19 + 1 unequal charges on the sphere S⁴ with the Coulomb repulsion 1/r

20 classical particles lie on the unit sphere in ℝ⁵: 19 of kind A with charge q = 1 and 1 of kind B with charge q = 3. A pair at chord distance r has the energy qq′ times 1/r. Enclose the lowest total energy E₀.

Bounds are rounded outwards (lower ones down, upper ones up). Unless stated otherwise, gaps come from the printed bounds.

With t = x·y = 1 − r²/2, two unit charges have f(t) = 1/(2 − 2t)^(1/2). The zonal polynomials of S⁴ are P₁ = t, P₂ = (5t² − 1)/4, P₃ = (7t³ − 3t)/4, P₄ = (21t⁴ − 14t² + 1)/8, … By the addition theorem, Σ_ij z_i z_j P_k(t_ij) ≥ 0 for any weights z.

First take z = q. Then any h = Σ c_k P_k ≤ f with c₁, c₂, … ≥ 0 gives E₀ ≥ [484c₀ − 28h(1)]/2, as Σq = 22 and Σq² = 28. That is the Delsarte–Yudin problem for M = 121/7 ≈ 17.286 equal particles. If their low multipoles vanished, a particle's partners would have Σ t^j = M⟨t^j⟩ − 1, with the uniform average ⟨t^j⟩, that is −1, 2.4571, −1, 0.4816, … The best h of degree m touches f at the nodes t of their Gauss or Radau rule, with weights w, and proves 14 Σ w f. The table uses the unrounded t and w.
m | t (w) | f(t) | lower bound
1 | −0.061 (16.29) | 0.6863 | 156.48
2 | −1 (2.33), 0.095 (13.96) | 0.5000, 0.7434 | 161.55
3 | −0.578 (5.79), 0.223 (10.5) | 0.5629, 0.8024 | 163.539

A single h touches f at the same t for all pairs, whatever their charges. Instead give pairs of the kinds a and b their own h_ab = c_ab + Σ G_k[a, b] P_k ≤ f. If the matrices G_k are positive semidefinite, each multipole term T_k = ½ Σ_ij q_i q_j G_k[a_i, a_j] P_k(t_ij) is nonnegative, and E is a constant plus Σ_pairs qq′(f − h_ab) + Σ T_k. A certificate of degree 3, checked in interval arithmetic, is
h_AA = 0.76611 + 0.4429 P₁ + 0.2525 P₂ + 0.1077 P₃
h_AB = 0.75095 + 0.3849 P₁ + 0.1755 P₂ + 0.0424 P₃
The lone B has no pair of its own, and G_k[B, B] = 0.3345, 0.122, 0.0167. The G_k pass an exact positivity test, with determinants 2.0×10⁻⁶, 4.8×10⁻⁶, 8.3×10⁻⁷. The constant is qq′c_ab for each pair, less ½q² Σ_k G_k[a, a] for each particle:
E₀ ≥ 171 × 0.76611 + 57 × 0.75095 − 9.5 × 0.8031 − 4.5 × 0.4732 = 164.05011.

Semidefinite programs give the best certificates. The middle columns are the dual optimum's nearest shell with at least 0.05 partners, as t (partners), and are uncertified.
degree | A around A | A around B | lower bound | seconds
1 | −0.036 (18) | −0.137 (19) | 156.60 | 0.08
2 | 0.137 (15.28) | −0.039 (17) | 161.79 | 0.1
3 | 0.296 (10.79) | −0.005 (15.99) | 164.055 | 0.2
4 | 0.296 (10.62) | 0.061 (13.97) | 164.158 | 0.2
7 | 0.297 (10.59) | 0.061 (13.97) | 164.161 | 0.3
14 | 0.297 (10.59) | 0.061 (13.97) | 164.161 | 0.7

The best of 800 numerical descents has its nearest pairs in these ranges (up to four in a row).
pairs | t (partners) | energy of all such pairs
A around A | 0.38 to 0.22 (9.37), 0.08 to 0.04 (1.16), −0.23 (0.95), −0.35 to −0.49 (3.16) | 125.4064
A around B | 0.12 to 0.09 (9), −0.01 to −0.04 (5), −0.68 (5) | 38.8874
So 164.161 ≤ E₀ ≤ 164.294. Relative to the correlation energy (the 18.11 saved over random positions), the gap is 4.2% with a single h of degree 3, and with matrices 42% at degree 1, 14% at 2, 1.3% at 3, 0.75% at 4, 0.73% at 7 and 0.73% at 14.

From unrounded values, the last gap comes from f − h on AA pairs (39%), T₄ (36%), T₃ (8%), f − h on AB pairs (7%) and other terms, each no larger (10% in all). In the degree-14 certificate, the top eigenvectors of G₁, G₂, …, times the charges, weight a B 2.54, 1.83, 0.79, −1.02 times as much as an A, against the charge ratio 3.